Two strictly correlated electrons in a harmonic dot

In the continuous plane, two electrons have the angle-averaged density ρ of oscillator orbitals of unit length. By radial nodes and angular momentum, the occupations are 6/5 in (0, 0) and 4/5 in (0, 2). Pairs at distance d repel with w = 1/d − 1/√(d² + 16). V is the least mean repulsion of any plan, a joint distribution of the two positions with density ρ.

Bounds on the repulsion are rounded outwards (lower ones down, upper ones up). Gaps come from the printed numbers.

The distance is at most r₁ + r₂, with equality on opposite sides of the centre. Its mean is therefore at most ∫rρ ≈ 1.2·0.8862 + 0.8·1.662 ≈ 2.393, and as w is falling and convex, V ≥ w(∫rρ) ≥ 0.203. Convexity also makes it best to match small radii with large ones, since swapping partners brings two distances closer together whenever one pair has both larger radii. With N(r) the mean number within r, the optimal plan has N(r₁) = t and N(r₂) = 2 − t, for t uniform in (0, 1). The two radii meet at r = 1.15.

To bound its energy, cut t into K equal slices. Since w is convex, a pair's mean repulsion in a slice is at least w at its mean distance (Jensen), and at most the chord of w there, drawn across all distances that the positions' ranges allow (w at the least, if they are unbounded). For K = 5, with the chords from unrounded radii:
t | inner radius | outer radius | mean distance | repulsion ≥ | ≤
0 to 0.2 | 0 to 0.426 | 2.02 to ∞ | 0.279 + 2.33 | 0.173 | 0.272
0.2 to 0.4 | 0.426 to 0.631 | 1.73 to 2.02 | 0.5320 + 1.866 | 0.202 | 0.208
0.4 to 0.6 | 0.631 to 0.810 | 1.51 to 1.73 | 0.721 + 1.62 | 0.211 | 0.215
0.6 to 0.8 | 0.810 to 0.981 | 1.33 to 1.51 | 0.895 + 1.42 | 0.215 | 0.219
0.8 to 1 | 0.981 to 1.15 | 1.15 to 1.33 | 1.066 + 1.238 | 0.217 | 0.220

Averaging over the slices, with the last upper bound standing for V in gap/V:
K | V ≥ | V ≤ | gap/V | time
1 | 0.203 | 0.629 | 208% | <0.01 s
2 | 0.203 | 0.310 | 52% | <0.01 s
5 | 0.2036 | 0.2268 | 11% | <0.01 s
20 | 0.20450 | 0.20704 | 1.2% | 0.03 s
100 | 0.204559 | 0.204811 | 0.12% | 0.1 s
500 | 0.2045673 | 0.2045971 | 0.015% | 0.7 s

The dual certificate is the Kantorovich potential u, with u′(r) = w′(r + f), where f is the partner's radius, and u(∞) = 0. Then u(r₁) + u(r₂) − w(d) is greatest on the plan, where it equals 0.543, so V = ∫ρu − 0.543. Uncertified values:
r | N(r) | f | w(r + f) | u(r) | u(f)
0.091 | 0.010 | 2.86 | 0.138 | 0.537 | 0.144
0.21 | 0.052 | 2.454 | 0.167 | 0.524 | 0.186
0.37 | 0.154 | 2.118 | 0.190 | 0.503 | 0.229
0.53 | 0.296 | 1.866 | 0.203 | 0.480 | 0.266
0.68 | 0.454 | 1.67 | 0.210 | 0.457 | 0.296
0.81 | 0.601 | 1.513 | 0.214 | 0.436 | 0.321
0.94 | 0.752 | 1.37 | 0.216 | 0.415 | 0.344
1.1 | 0.940 | 1.20 | 0.218 | 0.389 | 0.372
1.2 | 1.057 | 1.10 | 0.218 | 0.372 | 0.388
1.4 | 1.281 | 0.912 | 0.216 | 0.339 | 0.420
1.7 | 1.575 | 0.654 | 0.209 | 0.291 | 0.461
2.1 | 1.838 | 0.380 | 0.191 | 0.232 | 0.502